One hole at infinite repulsion on two tetrahedra that share an edge

Five electrons, at most one to a site, move with the hopping T for each spin, whose one-particle matrix is also called T. For this Hamiltonian H, enclose the lowest eigenvalue E₀, and compare it with the fully polarized states, for
  (a) T = (2c₁†c₂ + c₁†c₃ + c₁†c₄ + c₂†c₃ + c₂†c₄ + c₃†c₄ + c₃†c₅ + c₃†c₆ + c₄†c₅ + c₄†c₆ + 2c₅†c₆ + h.c.)
  (b) T = (c₁†c₂ + c₁†c₃ + c₁†c₄ + c₂†c₃ + c₂†c₄ + c₃†c₄ + c₃†c₅ + c₃†c₆ + c₄†c₅ + c₄†c₆ + c₅†c₆ + h.c.)
  (c) T = (c₁†c₂ + 3c₁†c₃ + 3c₁†c₄ + 3c₂†c₃ + 3c₂†c₄ + 3c₃†c₄ + 3c₃†c₅ + 3c₃†c₆ + 3c₄†c₅ + 3c₄†c₆ + c₅†c₆ + h.c.)
  (d) T = (2c₁†c₂ + c₁†c₃ + c₁†c₄ + c₂†c₃ + c₂†c₄ + 2c₃†c₄ + c₃†c₅ + c₃†c₆ + c₄†c₅ + c₄†c₆ + 2c₅†c₆ + h.c.)

Bounds are rounded outwards (lower ones down, upper ones up). Percentages come from the rounded numbers as printed.

(a) Split a state by the hole's site. Each hop maps one part unitarily onto another, so by Cauchy–Schwarz the energy is at least that of one particle whose amplitudes are the parts' norms, with every hopping negative (Nagaoka). For a positive vector, the least ratio of image to vector bounds that matrix from below. The negative hoppings map (16, 16, 19, 19, 16, 16) to (−70, −70, −83, −83, −70, −70), so E₀ ≥ −35/8 = −4.375.

Among polarized electrons the hole moves with −T. Here −T already has only negative hoppings, so a polarized state is a ground state. The amplitudes (5, 5, 6, 6, 5, 5) go to (−22, −22, −26, −26, −22, −22), and ⟨H⟩ = −752/172 = −188/43 ≤ −4.3720.

Hence −4.375 ≤ E₀ ≤ −4.3720, a gap of 0.069% of the trial energy's depth below the spectrum's mean (at 0). Numerically (uncertified) E₀ ≈ −4.37228, so the lower bound has 91% of the slack.

(b) The negative hoppings map (12, 12, 17, 17, 12, 12) to (−46, −46, −65, −65, −46, −46), so E₀ ≥ −23/6 ≥ −3.8334.

Here −T already has only negative hoppings, so a polarized state is a ground state. The amplitudes (5, 5, 7, 7, 5, 5) go to (−19, −19, −27, −27, −19, −19), and ⟨H⟩ = −758/198 = −379/99 ≤ −3.8282.

Hence −3.8334 ≤ E₀ ≤ −3.8282, a gap of 0.14% of the trial energy's depth below the spectrum's mean (at 0). Numerically E₀ ≈ −3.82843, so the lower bound has 96% of the slack.

(c) The negative hoppings map (12, 12, 19, 19, 12, 12) to (−126, −126, −201, −201, −126, −126), so E₀ ≥ −201/19 ≥ −10.5790.

Here −T already has only negative hoppings, so a polarized state is a ground state. The amplitudes (5, 5, 8, 8, 5, 5) go to (−53, −53, −84, −84, −53, −53), and ⟨H⟩ = −2404/228 = −601/57 ≤ −10.5438.

Hence −10.5790 ≤ E₀ ≤ −10.5438, a gap of 0.33% of the trial energy's depth below the spectrum's mean (at 0). Numerically E₀ ≈ −10.5440, so the lower bound has over 99% of the slack.

(d) The negative hoppings map (12, 12, 17, 17, 12, 12) to (−58, −58, −82, −82, −58, −58), so E₀ ≥ −29/6 ≥ −4.8334.

Here −T already has only negative hoppings, so a polarized state is a ground state. The amplitudes (5, 5, 7, 7, 5, 5) go to (−24, −24, −34, −34, −24, −24), and ⟨H⟩ = −956/198 = −478/99 ≤ −4.8282.

Hence −4.8334 ≤ E₀ ≤ −4.8282, a gap of 0.11% of the trial energy's depth below the spectrum's mean (at 0). Numerically E₀ ≈ −4.82843, so the lower bound has 96% of the slack.